Bottom of the lowest band, from local energies, in a monoclinic lattice with space group P2

A particle in the infinite continuum has H = −∇² + V, where

V = −C₁ − C₂ + 2 C₃ + C₄
C₁ = cos y
C₂ = sin y
C₃ = cos x cos y
C₄ = cos z

The coordinates are the phases bᵢ·r of the cell's reciprocal basis, so ∇² = ∂x² + 0.5∂x∂z + 0.75∂y² + 2∂z², with energies in units of ħ²b₁²/2m. Reciprocal vectors G = (h, j, l) have integer entries, and |G|² = h² + 0.5hl + 0.75j² + 2l². Bound the least energy E₀, which is measured from V's mean.

Bounds are rounded outwards (lower ones down, upper ones up). Percentages come from the printed numbers.

Term by term V ≥ −(1×1 + 1×1 + 2×1 + 1×1) = −5, and subdividing the cell proves V ≥ v = −4.17. To improve on E₀ ≥ −4.17, write H = (∇ + ∇S)†·(∇ + ∇S) + ε, with S real and periodic. Here ε = V + ∇²S − |∇S|² is the local energy of exp(−S). The first term is nonnegative and annihilates exp(−S), so min ε ≤ E₀ ≤ max ε (Barta).

Build S from C₁, C₂, C₃ and C₄. Each symmetrized wave C below has −∇²C = tC, so its coefficient in ∇Cᵢ·∇Cⱼ is that in CᵢCⱼ times (tᵢ + tⱼ − t)/2.

wave | t | size at most
C₁ | 0.75 | 1
C₂ | 0.75 | 1
C₃ | 1.75 | 1
C₄ | 2 | 1
C₅ = cos x | 1 | 1
C₆ = cos y cos z | 2.75 | 1
C₇ = sin y cos z | 2.75 | 1
C₈ = cos 2y | 3 | 1
C₉ = sin 2y | 3 | 1
C₁₀ = cos(x − z) cos y | 3.25 | 1
C₁₁ = cos 2x | 4 | 1
C₁₂ = cos x cos 2y | 4 | 1
C₁₃ = cos x sin 2y | 4 | 1
C₁₄ = cos(x + z) cos y | 4.25 | 1
C₁₅ = cos 2x cos 2y | 7 | 1
C₁₆ = cos 2z | 8 | 1

C₁² = 1/2 + (1/2) C₈, so |∇C₁|² = 3/8 − (3/8) C₈
C₁C₂ = (1/2) C₉, so ∇C₁·∇C₂ = −(3/8) C₉
C₁C₃ = (1/2) C₅ + (1/2) C₁₂, so ∇C₁·∇C₃ = (3/8) C₅ − (3/8) C₁₂
C₁C₄ = C₆, so ∇C₁·∇C₄ = 0
C₂² = 1/2 − (1/2) C₈, so |∇C₂|² = 3/8 + (3/8) C₈
C₂C₃ = (1/2) C₁₃, so ∇C₂·∇C₃ = −(3/8) C₁₃
C₂C₄ = C₇, so ∇C₂·∇C₄ = 0
C₃² = 1/4 + (1/4) C₈ + (1/4) C₁₁ + (1/4) C₁₅, so |∇C₃|² = 7/16 + (1/16) C₈ − (1/16) C₁₁ − (7/16) C₁₅
C₃C₄ = (1/2) C₁₀ + (1/2) C₁₄, so ∇C₃·∇C₄ = (1/8) C₁₀ − (1/8) C₁₄
C₄² = 1/2 + (1/2) C₁₆, so |∇C₄|² = 1 − C₁₆

For S = s₁C₁ + s₂C₂ + s₃C₃ + s₄C₄, ε has mean −0.375 s₁² − 0.375 s₂² − 0.4375 s₃² − s₄², and its terms include C₁ times −1 − 0.75 s₁, C₂ times −1 − 0.75 s₂, C₃ times 2 − 1.75 s₃ and C₄ times 1 − 2 s₄.

The coefficients −4/3, −4/3, 8/7 and 0.5 would make ∇²S cancel V. Tuned for a term-by-term estimate, S = −0.14 C₂ + 0.72 C₃ + 0.41 C₄ gives
ε = −0.40225 − C₁ − 0.895 C₂ + 0.74 C₃ + 0.18 C₄ − 0.03975 C₈ − 0.0738 C₁₀ + 0.0324 C₁₁ − 0.0756 C₁₃ + 0.0738 C₁₄ + 0.2268 C₁₅ + 0.1681 C₁₆.
The waves add up to at most 3.506 in size, so E₀ ≥ −3.91.

Tuned for the true minimum, S = −0.45 C₁ − 0.49 C₂ + 0.7 C₃ + 0.35 C₄ gives
ε = −0.50285 − 0.6625 C₁ − 0.6325 C₂ + 0.775 C₃ + 0.3 C₄ + 0.23625 C₅ − 0.044725 C₈ + 0.165375 C₉ − 0.06125 C₁₀ + 0.030625 C₁₁ − 0.23625 C₁₂ − 0.25725 C₁₃ + 0.06125 C₁₄ + 0.214375 C₁₅ + 0.1225 C₁₆.
Subdivision proves −2.05 ≤ ε ≤ 1.9 everywhere.

Since min ε is concave in S, it can be maximized numerically, and then proved by subdivision. The listed waves join S in order of their terms' sizes in the last ε above. The shortfall is measured from the upper end of −1.5690 ≤ E₀ ≤ −1.5689, which Ritz's method and a Schur complement give in 521 fully symmetric functions (the ground state is positive, so it has that symmetry).

waves in S | rounded coefficients of C₁, C₂, C₃, C₄ | E₀ ≥ | relative shortfall | time
C₁, C₂, C₃ and C₄ | −0.44, −0.49, 0.70, 0.35 | −2.048 | 31% | 95 ms
+ C₅, C₁₃ | −0.76, −0.43, 0.44, 0.35 | −1.931 | 23% | 0.1 s
+ C₉, C₁₂, C₁₅ | −1.0, −0.58, 0.54, 0.34 | −1.856 | 18% | 0.2 s
+ C₆, C₇, C₈, C₁₀, C₁₁, C₁₄, C₁₆ | −0.81, −0.60, 0.65, 0.44 | −1.686 | 7.5% | 0.7 s
+ 16 more from the previous row's ε | −1.0, −0.65, 0.69, 0.44 | −1.614 | 2.9% | 1.0 s

Add one wave to C₁, C₂, C₃ and C₄ and optimize again, for six of the twelve others. C₅ with a rounded coefficient of 0.34 gives E₀ ≥ −1.932 (removing 24% of the shortfall), C₉ with 0.045 gives −2.015 (6.9%), C₁₂ with −0.039 gives −2.032 (3.3%), C₁₅ with 0.038 gives −1.929 (25%) and C₁₆ with 0.019 gives −1.981 (14%). C₁₃ removes little or nothing.

Second-order perturbation theory gives −1²×(1/2)/0.75 − 1²×(1/2)/0.75 − 2²×(1/4)/1.75 − 1²×(1/2)/2 ≈ −2.155, which is provably too low, by about 37% of |E₀|.